Density-matrix conditions for quinoxaline in the Hubbard model

The molecule is C₈H₆N₂, with the SMILES c1ccc2nccnc2c1. Its 10 heavy atoms, numbered in that order, have one π orbital each, and the 11 bonds are 1–2–…–10, 1–10 and 4–9. The Hamiltonian is H = −t Σ hᵢⱼ + Σ εᵢnᵢ + U Σ nᵢ↑nᵢ↓, where hᵢⱼ = Σσ (c†ᵢσ cⱼσ + h.c.) hops along a bond. Here t = 1 and U = 1.5, so energies are in units of t. The site energy εᵢ is −0.5 on nitrogens 5 and 8, and 0 elsewhere.

We bound E₀, the lowest energy of this finite lattice model with 10 π electrons and any spin, by minimizing ⟨H⟩ under conditions that every two-electron density matrix obeys. The dual solutions are verified in interval arithmetic.

Bounds are rounded outwards (lower ones down, upper ones up). Gaps, gains and their percentages come from the printed numbers.

The Hückel levels are −2.414, −1.686, −1.515, −1, −0.764, 0.414, 1, 1.186, 1.550 and 2.229, so 10 free electrons close a shell below a gap of 1.178. The best determinant found gives E₀ ≤ −10.9900 and a Lanczos vector of spin 0 over 63,504 determinants gives E₀ ≤ −11.3570, a correlation energy of 0.3670.

Averaged over spin rotations and the symmetry (1↔2, 3↔10, 4↔9, 5↔8, 6↔7), the one- and two-electron density matrices have 1355 distinct entries, which fix ⟨H⟩ and are tied by ⟨Σnᵢ⟩ = 10 and ⟨c†c(Σnᵢ − 10)⟩ = 0. Condition D asks for ⟨A†A⟩ ≥ 0 for every combination A of products cc, which gives blocks of 55 singlet and 45 triplet pairs. Alone, it lets all 45 electron pairs take the ground state of two electrons with the one-body terms divided by 9. That energy is at least −0.4955 for a singlet and −0.4556 for a triplet, so E₀ ≥ 45×(−0.4955) = −22.2975. This puts 8.95 electrons in one orbital.

Q does the same for c†c†, and G for c†c less a constant, with 100 charge and 100 spin operators. T1 and T2 ask for ⟨A†A + AA†⟩ ≥ 0 with A made of ccc or of c†cc, in which three-electron terms cancel. Here their terms lie on at most two atoms or on one of the 14 connected triples. Symmetry splits the blocks further.

conditions | largest block | seconds | E₀ ≥ | gap/correlation energy
DQ | 30 | 2.7 | −12.373 | 277%
DG | 50 | 8.6 | −11.460 | 28%
DQG | 50 | 9.2 | −11.4377 | 22%
DQG + T1 | 59 | 11 | −11.4156 | 16%
DQG + T2 terms within a bond | 50 | 9.5 | −11.4376 | 22%
DQG + T2 terms on any two atoms | 140 | 14 | −11.4165 | 16%
DQG + T1 + T2 | 182 | 30 | −11.3841 | 7.4%

The optima found violate the missing conditions by these lowest eigenvalues, for A with a unit vector of coefficients over distinct products of spin orbitals.

optimum | Q (singlet, triplet) | G (charge, spin) | T1 (spin ½, 3/2) | T2 (spin ½, 3/2)
D | −3.7, −3.7 | −7.3, −36 | −3.3, −2.5 | −18, −17
DQ | imposed | −0.30, −0.30 | −0.066, −0.020 | −0.31, −0.21
DG | −0.039, −0.0036 | imposed | −0.011, ≥ 0 | −0.015, −0.0044
DQG | imposed | imposed | −0.0030, ≥ 0 | −0.0053, −0.0040
DQG + T1 | imposed | imposed | imposed | −0.0038, −0.0039

A most violated T2 operator at the DQG optimum has 20%, 77% and 3% of its weight on one, two and three atoms. Of the 0.0536 that T1 and T2 gain together, T1 alone brings 41% and T2 within bonds 0.2%. Taking one block out of DQG lowers its unrounded bound by 0.212 for G's spin block, 0.074 for G's charge block, 0.017 for D's singlets, 0.016 for Q's singlets, 0.002 for D's triplets and 0.001 for Q's triplets. Some of the uncertified optimal moments compare with the symmetry-averaged trial state's as follows.

moment | DQ | DQG | all five | trial state
⟨n₁⟩ | 0.993 | 0.990 | 0.989 | 0.990
⟨n₃⟩ | 0.997 | 0.997 | 0.996 | 0.997
⟨n₄⟩ | 0.977 | 0.971 | 0.970 | 0.970
⟨n₅⟩ | 1.079 | 1.102 | 1.105 | 1.105
⟨n₆⟩ | 0.956 | 0.941 | 0.939 | 0.939
⟨n₁↑n₁↓⟩ | 0.105 | 0.186 | 0.190 | 0.193
⟨n₃↑n₃↓⟩ | 0.108 | 0.184 | 0.191 | 0.194
⟨n₄↑n₄↓⟩ | 0.101 | 0.180 | 0.192 | 0.197
⟨n₅↑n₅↓⟩ | 0.153 | 0.241 | 0.250 | 0.253
⟨n₆↑n₆↓⟩ | 0.088 | 0.163 | 0.167 | 0.170
⟨h₁₂⟩ | 1.126 | 1.169 | 1.165 | 1.165
⟨h₁,₁₀⟩ | 1.389 | 1.393 | 1.401 | 1.409
⟨h₃₄⟩ | 1.041 | 1.074 | 1.077 | 1.075
⟨h₄₅⟩ | 1.041 | 1.072 | 1.075 | 1.074
⟨h₄₉⟩ | 0.996 | 1.010 | 1.027 | 1.030
⟨S₁·S₂⟩ | −0.357 | −0.193 | −0.180 | −0.176
⟨S₁·S₁₀⟩ | −0.526 | −0.267 | −0.264 | −0.263
⟨S₃·S₄⟩ | −0.307 | −0.159 | −0.151 | −0.146
⟨S₄·S₅⟩ | −0.307 | −0.157 | −0.150 | −0.145
natural occupation 4 | 1.949 | 1.961 | 1.962 | 1.968
natural occupation 5 | 1.949 | 1.940 | 1.943 | 1.952
natural occupation 6 | 0.051 | 0.061 | 0.059 | 0.050
natural occupation 7 | 0.051 | 0.038 | 0.036 | 0.031

As the electron number N varies, the first three rungs give these lower bounds.

N | best determinant | trial spin | E₀ ≤ | DQ | DG | DQG | last gap/correlation energy
8 | −10.762 | 0 | −11.088 | −11.868 | −11.250 | −11.195 | 33%
9 | −11.006 | 1/2 | −11.324 | −12.257 | −11.492 | −11.450 | 40%
10 | −10.9900 | 0 | −11.3570 | −12.373 | −11.460 | −11.4377 | 22%
11 | −9.812 | 1/2 | −10.127 | −11.045 | −10.360 | −10.246 | 38%
12 | −8.402 | 0 | −8.722 | −9.455 | −8.942 | −8.797 | 23%